Contact forces on a line: energy bounds for AAB, AAC and AABC with masses 2 : 6 : 3

Particles on a continuous line, at zero total momentum, have H = Σpᵢ²/2mᵢ − Σgᵢⱼ δ(xᵢ − xⱼ), with ħ = 1, masses m_A = 2, m_B = 6 and m_C = 3, and couplings g_AA = 2, g_AB = 2, g_AC = 1 and g_BC = −1. Like particles are bosons. Bound the bottom E of the spectrum of AAB, AAC and AABC, and test its stability.

Bounds given as decimals are rounded outwards (lower ones down, upper ones up), and decimal values of ε down. Percentages come from the printed numbers.

Pairs. If the kinetic energy is shared out as Σaᵢⱼpᵢⱼ², with pᵢⱼ conjugate to xᵢ − xⱼ, each attractive pair contributes at least −g²/4a. With μ the reduced mass, the naive a = 1/[2μ(N − 1)], for N particles, drops the pairs' overall motion, and Hall and Post's a = (mᵢ + mⱼ)/(2μΣm) does not. Their optimized version also mixes spectators' momenta into each pᵢⱼ (particles are numbered alphabetically). Percentages are gaps to the best upper bound, relative to its size.
For AAB, the attractive pairs AA and AB get a = (1/4, 1/6) and E ≥ −4 + 2 × (−6) = −16 (50%), or a = (1/5, 4/15) and E ≥ −5 + 2 × (−15/4) = −25/2 (17%). With p₁₂ = (p₁ − p₂)/2 and p₁₃ = (p₁ − p₃)/2 − (2/11)p₂, the shares can be a = (0.2770, 0.2397), rounded down, and E ≥ −11.96 (12%).
For AAC, the attractive pairs AA and AC get a = (1/4, 5/24) and E ≥ −4 + 2 × (−6/5) = −32/5 (57%), or a = (2/7, 25/84) and E ≥ −7/2 + 2 × (−21/25) = −259/50 (27%). With p₁₂ = (p₁ − p₂)/2 and p₁₃ = (p₁ − p₃)/2 + (1/12)p₂, the shares can be a = (0.41920, 0.23268), rounded down, and E ≥ −4.535 (11%).
For AABC, the attractive pairs AA, AB and AC get a = (1/6, 1/9, 5/36) and E ≥ −6 + 2 × (−9) + 2 × (−9/5) = −138/5 (136%), or a = (2/13, 8/39, 25/156) and E ≥ −13/2 + 2 × (−39/8) + 2 × (−39/25) ≥ −19.37 (65%). With p₁₂ = (p₁ − p₂)/2, p₁₃ = (p₁ − p₃)/2 − (7/40)p₂ − (1/8)p₄ and p₁₄ = (p₁ − p₄)/2 + (19/92)p₂ + (21/92)p₃, the shares can be a = (0.2594, 0.2311, 0.1737), rounded down, and E ≥ −15.39 (31%).

Orderings. Cut space into the orderings of the particles, and split each contact's g into shares y and y′ for the two orderings that meet there. In one ordering, give the particles numbers u that step up by y from left to right. Completing the squares |∂ᵢΨ + 2mᵢuᵢΨ|², with Σmu shifted to 0, absorbs those shares and leaves the energy ε = −2[Σmu² − (Σmu)²/Σm], so E ≥ min ε. One choice is y = g/2. Another is Barta's, 2mᵢuᵢ = −∂ᵢ ln ψ for ψ = exp(−Σκᵢⱼ|xᵢ − xⱼ|) with κ = μg, and then ε is ψ's local energy. Mirror images are counted together.
For AAB, κ = 2 (AA) and 3 (AB).
ordering | ε for y = g/2 | 2mu from ψ | its ε
AAB | −64/5 | −5, −1, 6 | −19/2
ABA | −8 | −5, 0, 5 | −25/2
Halving is limited by AAB, where u = (0, 1, 2) and E ≥ −2[26 − 14²/10] = −64/5 (20%). Barta's choice is limited by ABA, and gives E ≥ −25/2 (17%).
For AAC, κ = 2 (AA) and 6/5 (AC).
ordering | ε for y = g/2 | 2mu from ψ | its ε
AAC | −38/7 | −16/5, 4/5, 12/5 | −92/25
ACA | −2 | −16/5, 0, 16/5 | −128/25
Halving is limited by AAC, where u = (0, 1, 3/2) and E ≥ −2[35/4 − (13/2)²/7] = −38/7 (33%). Barta's choice is limited by ACA, and gives E ≥ −128/25 (25%).
For AABC, κ = 2 (AA), 3 (AB), 6/5 (AC) and −2 (BC).
ordering | ε for y = g/2 | 2mu from ψ | its ε
AABC | −167/13 | −31/5, −11/5, 8, 2/5 | −809/50
AACB | −71/13 | −31/5, −11/5, 22/5, 4 | −769/50
ABAC | −239/13 | −31/5, 2, 19/5, 2/5 | −679/50
ABCA | −47/13 | −31/5, 2, −2, 31/5 | −1011/50
ACAB | −215/13 | −31/5, 2, 1/5, 4 | −581/50
BAAC | −383/13 | −4, −1/5, 19/5, 2/5 | −249/50
Halving is limited by BAAC, where u = (0, 1, 2, 5/2) and E ≥ −2[115/4 − (27/2)²/13] = −383/13 (152%). Barta's choice is limited by ABCA, and gives E ≥ −1011/50 (73%).

Best shares. Maximizing min ε, with y + y′ ≥ g at each contact, is a convex problem, whose solution is rounded here. The last column compares its multipliers with the orderings' probabilities in the best one-term trial state, each rounded so that they add up to 1. For AAB:
ordering | y | ε | probability
AAB | 1, 0.845 | −10.69 | 0.589 / 0.613
ABA | 1.155, 1.155 | −10.68 | 0.411 / 0.387
So E ≥ −10.69, and with six decimals in y, E ≥ −10.679 (0.26%, 0.05 s).
For AAC:
ordering | y | ε | probability
AAC | 1, 0.284 | −4.108 | 0.681 / 0.711
ACA | 0.716, 0.716 | −4.102 | 0.319 / 0.289
So E ≥ −4.108, and with six decimals in y, E ≥ −4.106 (0.42%, 0.01 s).
For AABC:
ordering | y | ε | probability
AABC | 1, 0.94, −0.4 | −12.10 | 0.232 / 0.207
AACB | 1, 1.16, −0.6 | −12.24 | 0.087 / 0.061
ABAC | 1.25, 1.06, −0.53 | −12.21 | 0.262 / 0.287
ABCA | 1.33, −0.5, 1.53 | −12.15 | 0.142 / 0.091
ACAB | 1.49, −0.16, 0.67 | −12.10 | 0.104 / 0.085
BAAC | 0.75, 1, −0.49 | −12.17 | 0.173 / 0.269
So E ≥ −12.24, and with six decimals in y, E ≥ −12.16 (3.8%, 0.03 s).

Upper bounds. The state exp(−Σ c × gap between neighbours) is continuous if each rate c depends only on the two groups that the gap separates, and an ordering then has weight Π1/c, as does its mirror image.
For AAB, ψ has c = 5 (A|AB) and 6 (B|AA), and the weighted mean of its ε gives E ≤ −85/8. Rates (4.9, 6.2) give −10.643, and a sum of six such terms gives −10.651 (0.1 s).
For AAC, ψ has c = 16/5 (A|AC) and 12/5 (C|AA), and the weighted mean of its ε gives E ≤ −224/55. Rates (3.2, 2.6) give −4.084, and a sum of six such terms gives −4.089 (0.1 s).
For AABC, ψ has c = 31/5 (A|ABC), 4 (B|AAC), 2/5 (C|AAB), 42/5 (AA|BC) and 21/5 (AB|AC), and the weighted mean of its ε gives E ≤ −9.99. Rates (5.7, 6.1, 1.8, 7.9, 5.7) give −11.49, and a sum of six such terms gives −11.71 (2.1 s).

Result. The same method bounds the fragments, whose energies are the break-up thresholds. For AAB, −10.679 ≤ E ≤ −10.651. The thresholds obey E(AB) ≥ −3 and E(AA) ≥ −2, so AAB is stable by at least 7.6. For AAC, −4.106 ≤ E ≤ −4.089. The thresholds obey E(AA) ≥ −2 and E(AC) ≥ −3/5, so AAC is stable by at least 2.0. For AABC, −12.16 ≤ E ≤ −11.71. The thresholds obey E(AAB) ≥ −10.68, E(AAC) ≥ −4.11, E(AC) + E(AB) ≥ −3.60 and E(ABC) ≥ −3.52, and the rest are no lower than the last, so AABC is stable by at least 1.0.